Cutting planes from counting electrons and coupling spins: 5 electrons in 6 orbitals of C₆⁺ as a straight chain with spacing 2.00 Å

C₆⁺, as a straight chain with spacing 2.00 Å. It lies along z. We keep 5 electrons in 6 atom-centred combinations of ROHF/6-31G orbitals of the doublet, and freeze the other 30. They are 1 = s(C4), 2 = py(C4), 3 = py(C5), 4 = px(C3), 5 = px(C4), 6 = p(C5→C4).

H = Σ h_pq E_pq + ½ Σ (pq|rs)(E_pq E_rs − δ_qr E_ps), where E_pq = a_p†a_q + b_p†b_q, and a and b annihilate up and down electrons. Our bounds are for this finite model, defined by these rounded integrals, with h_pq = h_qp, (pq|rs) = (qp|rs) = (rs|pq) and all others zero. All energies are in millihartree.
h11 = −2552, h22 = −2141, h33 = −1689, h44 = −1325, h55 = −2144, h66 = −1787, h16 = −183, h23 = −9, h45 = −18
(11|11) = 640, (11|22) = 573, (11|33) = 272, (11|44) = 228, (11|55) = 571, (11|66) = 326, (22|22) = 579, (22|33) = 243, (22|44) = 239, (22|55) = 519, (22|66) = 285, (33|33) = 561, (33|44) = 136, (33|55) = 239, (33|66) = 519, (44|44) = 577, (44|55) = 243, (44|66) = 160, (55|55) = 577, (55|66) = 285, (66|66) = 601
(12|12) = 115, (13|13) = 1, (14|14) = 1, (15|15) = 115, (16|16) = 9, (23|23) = 3, (25|25) = 29, (26|26) = 3, (34|34) = 1, (36|36) = 30, (45|45) = 3, (46|46) = 1, (56|56) = 3
(11|16) = −8, (11|23) = −14, (11|45) = −16, (22|16) = 4, (22|23) = −15, (22|45) = −12, (33|16) = −28, (33|23) = −12, (33|45) = −2, (44|16) = 13, (44|23) = −4, (44|45) = −14, (55|16) = 4, (55|23) = −13, (55|45) = −14, (66|16) = −31, (66|23) = −12, (66|45) = −4
(12|13) = −3, (12|26) = 6, (12|36) = 7, (13|36) = −1, (14|15) = −5, (15|46) = 3, (15|56) = 7, (16|23) = 1, (16|45) = 1, (23|45) = 1, (24|25) = −1, (25|35) = −1, (46|56) = 1

How far can a lower bound on the energy E of the lowest doublet be raised by linear inequalities that can be derived by hand, with no new matrix conditions? The variational 2-RDM (two-electron reduced density matrix) lower bound, or bootstrap, is a semidefinite program. Its unknowns are the one- and two-body moments (expectation values), and it minimizes ⟨H⟩ under conditions that the true state meets. The moments that it finds, the minimizer, need not be those of any state. They can be taken real, and averaged over spin rotations and the changes of orbitals' signs that leave H unchanged. For an open shell, averaging over rotations makes the program smaller but the bound weaker. We start with the sum rules ⟨N⟩ = 5, ⟨E_pq N⟩ = 5⟨E_pq⟩ and ⟨S²⟩ = ¾, and with ⟨O†O⟩ ≥ 0 for every O that removes two electrons (the P condition), adds two (Q) or moves one (G). At each step we try several further conditions, and keep the cheapest that gains at least half as much as the best.

For orbital 1, say, α1 = a1†a1, β1 = b1†b1, α1′ = 1 − α1, n1 = E11, q1 = n1 − 1, S1 is its spin, and z1 and s1 project on zero and single occupation. A configuration lists the number of electrons in each orbital. The upper bound comes from a trial state, here the lowest doublet eigenvector, at −7230.050. Its main configurations, with their weights rounded down, are 211100 38.4%, 211010 19.3%, 111101 13.7%, 111011 12.9%, 202010 4.4%, 202100 3.7%. Numbers are computed in floating point unless they are called proved. Proved bounds are rounded outwards. Unproved energies and gains can be off by 1 in their last digit, as we round them so that they add up. Working uses the printed numbers, an expectation value given without working uses the unrounded moments, and a 0 may be a small number rounded.

Step 1. P, Q and G give −7254.974, which leaves a gap of 24.924. We show a few of the moments, rounded, in units of 10⁻³. We mostly pick ones that differ a lot from the trial state's, or that a test below depends on.
moment | meaning | trial state | minimizer
q2 | excess electrons in py(C4) | −63 | −305
s5 | px(C4) singly occupied | 398 | 582
z1 | s(C4) empty | 25 | 41
S1·S5 | spin correlation of s(C4) and px(C4) | 17 | 55
S1·S6 | spin correlation of s(C4) and p(C5→C4) | −217 | −233
S4·S5 | spin correlation of px(C3) and px(C4) | 0 | −159
E21² | a pair from s(C4) to py(C4) | −22 | −120
Against the trial state, the minimizer changes the terms of H that move no electrons by −22.49. Among the others, it saves most on moving a pair from s(C4) to py(C4) (−11.23), then an electron from px(C3) to px(C4) (−6.68).

To find the numbered tests, we scan thousands of simple inequalities at the minimizer, and pick a few that it breaks, favouring short ones with a large estimated gain.

(1) The spin of p(C5→C4) can couple to s(C4) only while that holds one electron, and S1·S6 is −¾ in a singlet and ¼ in a triplet. So S1·S6 ≥ −¾ s1.
⟨¾ s1 + S1·S6⟩ = ¾(305) + (−233) = −4.25, which is impossible. The trial state gives 8.9. Mixing in 4.25/13.15 ≈ 32% of the trial state would repair it, so alone it can close at most that much of the gap.

(2) W = 5 S1·S6 − 3 S1·S5 vanishes unless s(C4) has an unpaired electron. If only orbital 6 has one too, W ≥ −15/4, and if only 5 has, W ≥ −¾. If both have, W is ½ in the quartet and −4 or 3 in the doublets. So W ≥ −4 s1.
⟨4 s1 + 5 S1·S6 − 3 S1·S5⟩ = 4(305) + 5(−233) − 3(55) = −110, which is impossible. The trial state gives 67. So alone it can close at most 110/177 ≈ 62% of the gap.

(3) X = −q4 − q5, or 2 less the electrons in px(C3) and px(C4), takes integer values, so X² ≥ X.
⟨X⟩ = ⟨−q4 − q5⟩ = −(−366) − (−346) = 712
⟨X²⟩ = ⟨2 − s4 − s5 + 2 q4q5⟩ = 2000 − 629 − 582 + 2(−74) = 641
⟨½X(X − 1)⟩ = ½(641) − ½(712) = −35.5, which is impossible. The trial state gives 7.9. So alone it can close at most 35.5/43.4 ≈ 82% of the gap.

A condition's cost is its number of Lagrange multipliers: one for an equation or inequality, and r(r + 1)/2 for each spin block with r rows, which makes 2034 for P, Q and G. Its gain is the rise in the bound when we add it and solve again.
condition | cost | gain
(1) alone | 1 | 0.229
(2) alone | 1 | 2.528
(3) alone | 1 | 1.385
(3) for every choice of orbitals | 15 | 1.462
(1) for every choice of orbitals | 30 | 0.229
(2) for every choice of orbitals | 120 | 3.902
We keep (2) alone, and the gap falls to 22.396.

Step 2.
moment | meaning | trial state | minimizer
q2 | excess electrons in py(C4) | −63 | −257
z1 | s(C4) empty | 25 | 34
S1·S2 | spin correlation of s(C4) and py(C4) | 33 | 58
S4·S5 | spin correlation of px(C3) and px(C4) | 0 | −126
E21² | a pair from s(C4) to py(C4) | −22 | −86

(4) W = 5 S1·S6 − 3 S1·S2 vanishes unless s(C4) has an unpaired electron. If only orbital 6 has one too, W ≥ −15/4, and if only 2 has, W ≥ −¾. If both have, W is ½ in the quartet and −4 or 3 in the doublets. So W ≥ −4 s1.
⟨4 s1 + 5 S1·S6 − 3 S1·S2⟩ = 4(314) + 5(−230) − 3(58) = −68, which is impossible. The trial state gives 20.6. So alone it can close at most 68/88.6 ≈ 77% of the gap.

(5) X = −q2 − q3, or 2 less the electrons in py(C4) and py(C5), takes integer values, so X² ≥ X.
⟨X⟩ = ⟨−q2 − q3⟩ = −(−257) − 44 = 213
⟨X²⟩ = ⟨2 − s2 − s3 + 2 q2q3⟩ = 2000 − 701 − 876 + 2(−137) = 149
⟨½X(X − 1)⟩ = ½(149) − ½(213) = −32, which is impossible. The trial state gives 4.2.

A triangle inequality says that the probabilities of an occupation pattern on three spin orbitals and of its opposite have a nonnegative sum.
condition | cost | gain
(4) alone | 1 | 1.374
(5) alone | 1 | 0.693
(3) alone | 1 | 0.920
(4) and (5) | 2 | 2.061
(5) for every choice of orbitals | 15 | 1.163
(3) for every choice of orbitals | 15 | 1.163
(4) for every choice of orbitals | 120 | 1.374
all triangle inequalities | 440 | 0.236
We keep (4) alone, and the gap falls to 21.022.

Step 3.
moment | meaning | trial state | minimizer
q2 | excess electrons in py(C4) | −63 | −304
s5 | px(C4) singly occupied | 398 | 566
q4q5 | excess electrons in px(C3) times excess electrons in px(C4) | 0 | −71
S4·S5 | spin correlation of px(C3) and px(C4) | 0 | −154
E21² | a pair from s(C4) to py(C4) | −22 | −107

(6) X = α4 + β4 + α5 + β5 + α6 − α1′ − 1 takes integer values, so X(X − 1) ≥ 0.
⟨½X(X − 1)⟩ = ⟨1 + 2 α1′ − α4 − β4 − α5 − β5 − α6 − α1′α4 − α1′β4 − α1′α5 − α1′β5 − α1′α6 + α4β4 + α4α5 + β4α5 + α4β5 + β4β5 + α4α6 + β4α6 + α5β5 + α5α6 + β5α6⟩ = 1000 + 2(192) − 318 − 318 − 321 − 321 − 182 − 52 − 44 − 61 − 96 − 178 + 2 + 1 + 103 + 103 + 1 + 47 + 45 + 38 + 49 + 89 = −29, which is impossible. The trial state gives 4.2.

condition | cost | gain
(6) alone | 1 | 0.863
(5) for every choice of orbitals | 15 | 1.174
(3) for every choice of orbitals | 15 | 1.174
all triangle inequalities | 440 | 0.160
We keep (6) alone, and the gap falls to 20.159.

One more scan finds no promising inequality that differs much from the earlier tests, so we stop.

Erdahl's T1 condition is ⟨O†O + OO†⟩ ≥ 0 for any sum O of products of three annihilators. The three-body terms cancel. T2 is like T1, but for products of a creator followed by two annihilators. T2′ extends T2 by letting each of its two squares add its own single annihilators, on any of the same orbitals, to O.
These three additions cost 3, and close 19% of the gap. Leaving out each addition in turn would lose 1.160, 1.253 and 0.863. For comparison, P, Q and G would leave 13.544 with all of T1 at a cost of 2695, or 2.627 with all of T2′ at a cost of 30201. On top of all of T2′, our inequalities would still gain 0.161, so it doesn't imply them all.

For the member of the multiplet with Sz = S, which S₊ annihilates, instead of the average over rotations, P, Q and G alone would cost 5772 and leave an energy gap of 16.676.

For the conditions that we kept, the Lagrange multipliers write H as a constant plus terms with nonnegative expectation values (a sum-of-squares certificate, too long to print). Rounding them and the trial state, checking in exact arithmetic and rounding the result outwards proves −7250.209 ≤ E ≤ −7230.050.
Evaluating the certificate in the trial state shows where the remaining gap is, rounded so as to add up: 2.689 in P, 2.089 in Q, 12.830 in G, 1.670 in (2), 0.643 in (4) and 0.238 in (6).